A sum of squares for the XY model on a strip of three triangles

Each site has a spin ½ with Pauli matrices X, Y, Z, and a string is a product of these. Enclose the lowest eigenvalue E₀ of
  (a) H = X₁X₂ + X₁X₃ + X₂X₃ + X₂X₄ + X₃X₄ + X₃X₅ + X₄X₅ − Y₁Y₂ − Y₁Y₃ − Y₂Y₃ − Y₂Y₄ − Y₃Y₄ − Y₃Y₅ − Y₄Y₅
  (b) H = −3X₁X₂ − 2X₁X₃ − 3X₂X₃ − X₂X₄ − 3X₃X₄ − 2X₃X₅ − 3X₄X₅ − 2Y₁Y₂ + 2Y₁Y₃ − 3Y₂Y₃ + 2Y₂Y₄ − 3Y₃Y₄ + 2Y₃Y₅ − 2Y₄Y₅

Bounds are rounded outwards (lower ones down, upper ones up). Unless stated otherwise, percentages come from the rounded numbers as printed.

(a) Giving each term its own lowest eigenvalue, E₀ ≥ −14. The aim is to write the energy as a constant plus squares A†A, whose means cannot be negative. H is unchanged by the site permutation (1 5)(2 4). Average the ground state over the group that this generates, and write ≃ between operators that then have equal means. Then H ≃ 2X₁X₂ + 2X₁X₃ + 2X₂X₃ + X₂X₄ − 2Y₁Y₂ − 2Y₁Y₃ − 2Y₂Y₃ − Y₂Y₄. In A†A, two strings with real coefficients leave a cross term only if they commute, and a relative factor i reverses that. Take
  A₁ = 9X₂X₃ − 3X₄X₅ − 7iY₁Z₂X₃ + 4iZ₁X₂Y₃
    A₁†A₁ = 155 − 54X₂X₃X₄X₅ − 126Y₁Y₂ − 72Z₁Z₃ ≃ 155 − 54X₁X₂X₃X₄ − 126Y₁Y₂ − 72Z₁Z₃
  A₂ = 6 + 3X₂X₄ + 4X₃X₄ + 2X₃X₅ − 5Y₄Y₅ − 3iZ₃X₄Y₅
    A₂†A₂ = 99 + 36X₂X₄ + 48X₃X₄ + 24X₃X₅ − 60Y₄Y₅ + 24X₂X₃ + 12X₂X₃X₄X₅ + 16X₄X₅ − 24Y₃Y₅ + 30Z₃Z₄ ≃ 99 + 36X₂X₄ + 72X₂X₃ + 24X₁X₃ − 60Y₁Y₂ + 12X₁X₂X₃X₄ + 16X₁X₂ − 24Y₁Y₃ + 30Z₂Z₃
  A₃ = 10 + 4X₁X₃ − 3Y₁Y₃ − 9Y₂Y₃ + 3Y₃Y₄ − Y₃Y₅ − 2iZ₁X₂Y₃ + 6iX₁Z₂Y₃
    A₃†A₃ = 256 + 80X₁X₃ − 60Y₁Y₃ − 180Y₂Y₃ + 60Y₃Y₄ − 20Y₃Y₅ + 24Z₁Z₃ − 48Z₂Z₃ + 30Y₁Y₂ − 18Y₁Y₄ + 6Y₁Y₅ + 96X₁X₂ − 54Y₂Y₄ + 18Y₂Y₅ − 6Y₄Y₅ ≃ 256 + 80X₁X₃ − 80Y₁Y₃ − 120Y₂Y₃ + 24Z₁Z₃ − 48Z₂Z₃ + 24Y₁Y₂ + 6Y₁Y₅ + 96X₁X₂ − 54Y₂Y₄
Let W = A₁†A₁ + 5A₂†A₂ + 3A₃†A₃, and compare it with the energy term by term:
operator | coefficient in W | in 180H
X₁X₂ | 5·16 + 3·96 = 368 | 360
X₁X₃ | 5·24 + 3·80 = 360 | 360
X₂X₃ | 5·72 = 360 | 360
X₂X₄ | 5·36 = 180 | 180
Y₁Y₂ | −126 + 5·(−60) + 3·24 = −354 | −360
Y₁Y₃ | 5·(−24) + 3·(−80) = −360 | −360
Y₂Y₃ | 3·(−120) = −360 | −360
Y₂Y₄ | 3·(−54) = −162 | −180
X₁X₂X₃X₄ | −54 + 5·12 = 6 | 0
Z₁Z₃ | −72 + 3·24 = 0 | 0
Z₂Z₃ | 5·30 + 3·(−48) = 6 | 0
Y₁Y₅ | 3·6 = 18 | 0
1 | 155 + 5·99 + 3·256 = 1418 | 0
So 180H ≃ W − 1418 − 8X₁X₂ − 6Y₁Y₂ − 18Y₂Y₄ − 6X₁X₂X₃X₄ − 6Z₂Z₃ − 18Y₁Y₅. As ⟨W⟩ ≥ 0 and no string's mean exceeds 1 in size, E₀ ≥ (−1418 − 8 − 6 − 18 − 6 − 6 − 18)/180 = −74/9 ≥ −8.2223.

For an upper bound, take these blocks side by side (unnormalized, with Z = 1 on ↑):
  3|↑↑⟩ − 2i|↑↓⟩ − 2i|↓↑⟩ − 3|↓↓⟩ on sites 1 and 2, with ⟨X₁⟩ = ⟨X₂⟩ = 0, ⟨Y₁⟩ = ⟨Y₂⟩ = −12/13, ⟨X₁X₂⟩ = −5/13, ⟨Y₁Y₂⟩ = 1
  3|↑↑↑⟩ − 2i|↑↑↓⟩ − 2i|↑↓↑⟩ − 2|↑↓↓⟩ − 2i|↓↑↑⟩ − 2|↓↑↓⟩ − 2|↓↓↑⟩ + 3i|↓↓↓⟩ on sites 3, 4 and 5, with ⟨X₃⟩ = ⟨X₄⟩ = 0, ⟨Y₃⟩ = ⟨Y₄⟩ = −20/21, ⟨X₃X₄⟩ = ⟨X₃X₅⟩ = ⟨X₄X₅⟩ = −4/21, ⟨Y₃Y₄⟩ = ⟨Y₃Y₅⟩ = ⟨Y₄Y₅⟩ = 20/21
A term's mean is the product of its parts' means in the blocks. This gives ⟨H⟩ = −5/13 − 4/21 − 4/21 − 4/21 − 1 − (−12/13)·(−20/21) − (−12/13)·(−20/21) − (−12/13)·(−20/21) − 20/21 − 20/21 − 20/21 = −678/91 ≤ −7.4505.

Hence −8.2223 ≤ E₀ ≤ −7.4505, a gap of 10% of the trial energy's depth below the spectrum's mean (at 0). Numerically (uncertified) E₀ ≈ −7.7503, so the lower bound has 61% of the slack. Of the unrounded lower bound's slack in the ground state, in shares rounded to add up, the squares in turn hold 14%, 18%, 39%, and the leftover terms 29%.

(b) Term by term, E₀ ≥ −33. Average as before. Then H ≃ −6X₁X₂ − 4X₁X₃ − 6X₂X₃ − X₂X₄ − 4Y₁Y₂ + 4Y₁Y₃ − 6Y₂Y₃ + 2Y₂Y₄. Take
  A₁ = 2Y₁Y₂ − 9Y₃Y₄ − 3iZ₂X₃Y₄ − 8iZ₃Y₄X₅
    A₁†A₁ = 158 − 36Y₁Y₂Y₃Y₄ + 12Y₁X₂X₃Y₄ + 54Z₂Z₃ − 144X₃X₅ ≃ 158 − 36Y₁Y₂Y₃Y₄ + 12Y₁X₂X₃Y₄ + 54Z₂Z₃ − 144X₁X₃
  A₂ = 10 − 9X₄X₅ + 3Y₂Y₄ − 7Y₃Y₄ + 3Y₃Y₅ + iY₂Z₃X₄ − 3iZ₃Y₄X₅
    A₂†A₂ = 258 − 180X₄X₅ + 60Y₂Y₄ − 140Y₃Y₄ + 60Y₃Y₅ − 48Z₃Z₄ − 42Y₂Y₃ + 18Y₂Y₃Y₄Y₅ − 42Y₄Y₅ − 42X₃X₅ − 6Y₂X₃X₄Y₅ ≃ 258 − 180X₁X₂ + 60Y₂Y₄ − 182Y₂Y₃ + 60Y₁Y₃ − 48Z₂Z₃ + 18Y₁Y₂Y₃Y₄ − 42Y₁Y₂ − 42X₁X₃ − 6Y₁X₂X₃Y₄
  A₃ = X₂ + 8X₃ − 10X₄ + 3iZ₃Y₅ + 3iZ₄Y₅
    A₃†A₃ = 183 + 16X₂X₃ − 20X₂X₄ − 160X₃X₄ + 48Y₃Y₅ − 60Y₄Y₅ + 18Z₃Z₄ ≃ 183 − 144X₂X₃ − 20X₂X₄ + 48Y₁Y₃ − 60Y₁Y₂ + 18Z₂Z₃
Let W = 2A₁†A₁ + 4A₂†A₂ + 5A₃†A₃:
operator | in W | in 120H
X₁X₂ | 4·(−180) = −720 | −720
X₁X₃ | 2·(−144) + 4·(−42) = −456 | −480
X₂X₃ | 5·(−144) = −720 | −720
X₂X₄ | 5·(−20) = −100 | −120
Y₁Y₂ | 4·(−42) + 5·(−60) = −468 | −480
Y₁Y₃ | 4·60 + 5·48 = 480 | 480
Y₂Y₃ | 4·(−182) = −728 | −720
Y₂Y₄ | 4·60 = 240 | 240
Y₁Y₂Y₃Y₄ | 2·(−36) + 4·18 = 0 | 0
Y₁X₂X₃Y₄ | 2·12 + 4·(−6) = 0 | 0
Z₂Z₃ | 2·54 + 4·(−48) + 5·18 = 6 | 0
1 | 2·158 + 4·258 + 5·183 = 2263 | 0
So 120H ≃ W − 2263 − 24X₁X₃ − 20X₂X₄ − 12Y₁Y₂ + 8Y₂Y₃ − 6Z₂Z₃. Thus E₀ ≥ (−2263 − 24 − 20 − 12 − 8 − 6)/120 = −2333/120 ≥ −19.4417.

For an upper bound, take these blocks side by side:
  2|↑↑↑⟩ − 2|↑↑↓⟩ − 3|↑↓↑⟩ + 2|↑↓↓⟩ − 2|↓↑↑⟩ + 3|↓↑↓⟩ + 2|↓↓↑⟩ − 2|↓↓↓⟩ on sites 1, 2 and 3, with ⟨X₂⟩ = ⟨X₃⟩ = −20/21, ⟨Y₂⟩ = ⟨Y₃⟩ = 0, ⟨X₁X₂⟩ = ⟨X₁X₃⟩ = ⟨X₂X₃⟩ = 20/21, ⟨Y₁Y₂⟩ = ⟨Y₂Y₃⟩ = 4/21, ⟨Y₁Y₃⟩ = −4/21
  2|↑↑⟩ − 3|↑↓⟩ − 3|↓↑⟩ + 2|↓↓⟩ on sites 4 and 5, with ⟨X₄⟩ = ⟨X₅⟩ = −12/13, ⟨Y₄⟩ = ⟨Y₅⟩ = 0, ⟨X₄X₅⟩ = 1, ⟨Y₄Y₅⟩ = 5/13
This gives ⟨H⟩ = −3·(20/21) − 2·(20/21) − 3·(20/21) − (−20/21)·(−12/13) − 3·(−20/21)·(−12/13) − 2·(−20/21)·(−12/13) − 3 − 2·(4/21) + 2·(−4/21) − 3·(4/21) − 2·(5/13) = −4913/273 ≤ −17.9963.

Hence −19.4417 ≤ E₀ ≤ −17.9963, a gap of 8.0% of the trial energy's depth below the spectrum's mean (at 0). Numerically E₀ ≈ −18.5684, so the lower bound has 60% of the slack. The squares hold 18%, 17%, 36%, and the leftover terms 29%.